Lower bounds from spin-reflection positivity for the trivinylmethyl radical in the Pariser–Parr–Pople model

The molecule is C₇H₉, with the SMILES [CH2]C=C(C=C)C=C. Its seven carbons, numbered in that order, have one π orbital each, and the six bonds are 1–2–3–4–5, 6–7 and 3–6. The Hamiltonian is H = −t Σ hᵢⱼ + U Σ nᵢ↑nᵢ↓ + Σ Vᵢⱼ(nᵢ − 1)(nⱼ − 1), where hᵢⱼ = Σσ (c†ᵢσ cⱼσ + h.c.) hops along a bond. Here t = 2.4 eV and U = 8 eV. The geometry is idealized as flat, with bonds of 1.4 Å and 120° angles; 1–2–3–4, 6–3–4–5 and 2–3–6–7 are trans. The last sum has each pair of atoms once. At r Å apart, Vᵢⱼ is the screened form U/(2√(1 + 0.6117r²)) rounded to 0.01 eV, which at the shortest distances gives 2.70 eV at 1.40 Å, 1.87 eV at 2.42 Å and 1.66 eV at 2.80 Å.

E(M) is the lowest energy of this finite lattice model with seven π electrons and Sᶻ = M, that is, with total spin at least M. We certify these energies and the spin gap.

Bounds are rounded outwards (lower ones down, upper ones up), unless marked ≈. Differences and percentages come from the printed numbers, and errors marked < are rounded up.

Atoms 1, 3, 5 and 7 form one sublattice, against three in the other, and we start from half the difference, M = 1/2. Exchange particles and holes for the down spins, with a sign on one sublattice. A state becomes a 35×35 matrix W, indexed by the occupations a of four up electrons and b of four down holes. H acts as L(W) = TW + WT + D∘W, where T is the spinless hopping, ∘ multiplies entries, and D(a, b) = ½Σᵢⱼ Vᵢⱼ(aᵢ − bᵢ)(aⱼ − bⱼ) with Vᵢᵢ = 8 eV. Moving one electron from atom 1 to 2 costs D = 8 − 2.7 = 5.3 eV. The matrix V has no eigenvalue below 4.66 eV, so the cross term −a·Vb is minus a Gram matrix.

Replacing a Hermitian W by |W| can't raise that term and changes no other, so some lowest state has W₀ ⪰ 0 (Lieb). If W ≻ 0 and L(W) ⪰ eW, then E(1/2) tr(W₀W) = tr(W₀L(W)) ≥ e tr(W₀W). This matrix form of Barta's bound needs only 35×35 factorizations for 1,225 amplitudes. The Hückel levels are ±4.800, ±2.400 (twice) and 0 eV. W = 1 has L(W) = 2T, so the lowest four give e ≈ 2×(−9.600) = −19.200 eV. The best determinant found gives −10.59371 eV and a converged Lanczos vector −11.90204 eV. Errors below are measured from the latter, as shares of the correlation energy between the two, 1.30833 eV.

The matrix exp(−βT) is a projected spin-density-wave state, and multiplying its entries by exp(−gD), a Jastrow factor, keeps it positive (β and g are in 1/eV). With tr W² = 1 and δ = 10⁻⁷ added to the diagonal, the largest e and the Rayleigh quotient bracket E(1/2) (a dash is below −100):

β | g = 0 | g = 0.02 | g = 0.05 | g = 0.07 | g = 0.1
0.2 | [−13.4, −9.6] | [−13.7, −9.2] | [−14.3, −8.6] | [−14.6, −8.0] | [−15.1, −7.2]
0.4 | [−96, −11.03] | [−32, −11.22] | [−12.65, −11.19] | [−12.76, −10.99] | [−13.3, −10.4]
0.5 | [–, −10.93] | [−50, −11.30] | [−16.3, −11.52] | [−12.46, −11.47] | [−12.89, −11.12]
1 | [–, −10.2] | [–, −10.8] | [−33, −11.51] | [−20.9, −11.72] | [−16.2, −11.74]
2 | [–, −9.9] | [–, −10.6] | [−49, −11.32] | [−37, −11.58] | [−27, −11.68]
5 | [–, −9.9] | [–, −10.5] | [–, −11.30] | [–, −11.56] | [–, −11.67]

The best lower bound here, at β = 0.5 and g = 0.07, errs by 43%, and the best upper bound, at β = 1 and g = 0.1, by 12%. Lanczos vectors grown from W = 1 needn't be positive, so δ is tuned for their lower bounds.

steps | least eigenvalue of W | δ | E(1/2) ≥ | error | E(1/2) ≤ | error
4 | −0.02 | 0.1 | −13.19 | 98% | −10.714 | 91%
8 | −0.005 | 0.03 | −12.84 | 72% | −11.866 | 2.8%
12 | 4×10⁻⁴ | 0.003 | −11.977 | 5.7% | −11.90179 | 0.019%
16 | 7×10⁻⁴ | 3×10⁻⁴ | −11.9120 | 0.76% | −11.90204 | <0.0008%

After 43 Lanczos steps, W's eigenvalues begin 0.912, 0.214, 0.214, 0.190 and 0.101. With δ = 10⁻⁷ it proves −11.90205 ≤ E(1/2) ≤ −11.90204 eV, in 0.03 s. Other sectors go the same way.

M | size of W | free electrons | E(M) ≥ | E(M) ≤ | E(M) − E(M − 1)
1/2 | 35 | −19.200 | −11.9021 | −11.9020 | –
3/2 | 21 | −14.400 | −9.0094 | −9.0093 | [2.8926, 2.8928]
5/2 | 7 | −9.600 | −6.0315 | −6.0314 | [2.9778, 2.9780]
7/2 | 1 | 0.000 | 0.0000 | 0.0000 | [6.0314, 6.0315]

So the ground state is a doublet, and the lowest state of higher spin is 2.8926 to 2.8928 eV above it, against 4.800 eV for free electrons.